Ground-state conditions on ⟨X⟩ for the transverse-field Ising ferromagnet on a bond-depleted triangular lattice, J = (−1, −1, −0.6), h = 1.5

Spins 1/2 with Pauli matrices X, Y, Z sit on an infinite triangular lattice with 4/9 of its bonds removed. Its 2D cell has three sites (A1, A2, B), and A2(−1,1) is A2 shifted by (−1,1) cells. Each cell's five bonds form three symmetry classes:
class 1, J₁ = −1: A1–A2, A1–A2(−1,1) (making chains)
class 2, J₂ = −1: A1–B(0,1), A2–B (making three-site paths)
class 3, J₃ = −0.6: A1–A2(−1,0) (making dimers)
H = Σ J ZᵢZⱼ − h Σ Xᵢ counts each bond once, with h = 1.5. Bound x(B), the mean of ⟨X⟩ over the B sites, from both sides, for every periodic state that has the least energy per site, e.

Bounds and ranges are rounded outwards (lower ends down, upper ends up). Widths and percentages come from the printed numbers.

Let z₁, z₂, z₃ be the means of ⟨ZZ⟩ over each class and x(A), x(B) those of ⟨X⟩ over each letter's sites. Then e = −(2/3)z₁ − (2/3)z₂ − 0.2 z₃ − x(A) − 0.5 x(B). A ground state is stationary, ⟨[H, O]⟩ = 0 for any local O. It is also stable, ⟨P†[H, P]⟩ ≥ 0, as no local operator P can lower its energy (Bratteli–Kishimoto–Robinson). Both conditions are linear in the state, so they survive averaging over symmetries.

Call B site 0 and its neighbours A2, A1(0,−1) sites 1 to 2. Then
  [H, Z₀]/2i = 1.5 Y₀
  [H, Y₀]/2i = −1.5 Z₀ + X₀Z₁ + X₀Z₂
For P = aZ₀ + ibY₀, stability reads a²(1.5 x(B)) + 2ab(1.5) + b²(1.5 x(B) + 2z₂) ≥ 0 for all real a and b. So x(B) > 0 and, since |⟨ZZ⟩| ≤ 1, the determinant gives 1.5 x(B)² + 2x(B) ≥ 1.5. That alone proves x(B) ≥ 0.535.
Stationarity of Y₀Z₁, with equivalent strings merged, is
  x(B) + 1.5 ⟨Y₀Y₁⟩ − 1.5 z₂ + ⟨X₀Z₁Z₂⟩ = 0.

Any state bounds e from above. These repeat a unit along the given cell vectors, perhaps with commuting or disjoint gates on top, so that interval arithmetic can evaluate them on the infinite lattice.
optimized unit | repeated by | e ≤
three unentangled spins | (1,0) (0,1) | −1.9189
three spins with 5 commuting gates exp(−iθSᶻSᶻ), one a bond, in local axes | (1,0) (0,1) | −1.9282
one 15-site cluster | (2,−1) (1,−3) | −1.9268
one 12-site cluster joined by two 4-site and one 3-site gate | (2,0) (0,2) | −1.9288

The matrix ⟨P†Q⟩ over any list of operators is positive semidefinite in every state. A ground state averaged over symmetries keeps its energy, so entries can be equated under translations and 4 point operations, and many vanish or coincide by spin symmetries and time reversal. Optimizing over the remaining entries, or moments, is a semidefinite program, whose dual certificate is verified in interval arithmetic. Lists are centred on A1 and B, with 1 included, and reach is the sum of an operator's sites' distances from the centre, in bonds. This positivity uses X, Y, Z to reach 2 (45+27); H's own bond strings to reach 3 (14+8); other Pauli strings on bonds to reach 1 (32+16); products of spins two steps apart to reach 2 (144+63). Stability uses X, Y, Z to reach 2 (45+27); bond strings to reach 1 (36+18). The equations come from those short products O of two listed operators whose commutator needs no new moment. Each row minimizes and maximizes x(B), and also e where no trial energy is assumed.
row | constraints | moments | equations | x(B) | width, of the possible 2 | e | seconds for x(B)
1 | positivity, and e at most the unentangled state's | 1204 | 0 | 0.499 to 0.808 | 15% | ≥ −1.9353 | 2
2 | positivity, and e at most the best trial state's | 1204 | 0 | 0.565 to 0.760 | 9.8% | ≥ −1.9353 | 2
3 | positivity and stationarity, with no trial state | 1204 | 45 | −1.000 to 1.000 | 100% | −1.9348 to 1.7735 | 2
4 | row 3, and stability for P on one site | 1204 | 45 | 0.635 to 0.935 | 15% | −1.9348 to −1.5245 | 2
5 | row 3, and stability for sums of one-site operators | 1280 | 73 | 0.643 to 0.909 | 13% | −1.9347 to −1.6269 | 3
6 | row 5, with bond strings in those sums | 1494 | 159 | 0.658 to 0.888 | 12% | −1.9345 to −1.7206 | 6
7 | row 6 without stationarity | 1494 | 0 | 0.657 to 0.904 | 12% | −1.9352 to −1.7086 | 4
8 | row 6, and e at most the best trial state's | 1494 | 159 | 0.658 to 0.687 | 1.5% | ≥ −1.9345 | 5
9 | row 8 with longer lists | 3209 | 200 | 0.659 to 0.677 | 0.90% | ≥ −1.9319 | 38

Row 9 takes X, Y, Z to reach 3 (87+69); H's own bond strings to reach 4 (18+10); three-spin products to reach 2 (162+27) for positivity. The trial energy alone (row 2) leaves a window of 0.195, stability and stationarity alone (row 6) leave 0.23, and together (row 8) they leave 0.029. With no wavefunction at all, the conditions prove e ≤ −1.7206, which is weaker than even the unentangled state.

The rows' certificates aren't printed. Row 9 gives the best lower bound on e, and a trial state the best upper one. So −1.9319 ≤ e ≤ −1.9288, which is 0.0099 to 0.0130 below the unentangled state's −1.9189. Quantum Monte Carlo on 972 sites at temperature 1/10 gives an uncertified −1.9289 ± 0.0004.
The result is 0.659 ≤ x(B) ≤ 0.677, from row 9. The unentangled state has 0.640, which is ruled out, and the best trial state has 0.660. Row 8 also bounds other symmetry-averaged means:
mean | proved range
z₁ | 0.748 to 0.790
z₂ | 0.650 to 0.684
z₃ | 0.733 to 0.785
ZZ on A1–B (2 steps apart) | 0.614 to 0.661
ZZ on A1–A1(1,0) (2 steps apart) | 0.723 to 0.781
ZZ on A1–A2(0,−1) (3 steps apart) | 0.707 to 0.789

At other fields, row 6 needs no trial state to give:
h | x(B) | e | width of e's range, relative to its lower end
0.5 | 0.246 to 0.828 | −1.5774 to −0.8290 | 47%
1 | 0.470 to 0.841 | −1.7101 to −1.2719 | 26%
2 | 0.810 to 0.930 | −2.2554 to −2.1787 | 3.4%
2.5 | 0.919 to 0.956 | −2.6661 to −2.6467 | 0.73%
3.5 | 0.976 to 0.979 | −3.6075 to −3.6056 | 0.053%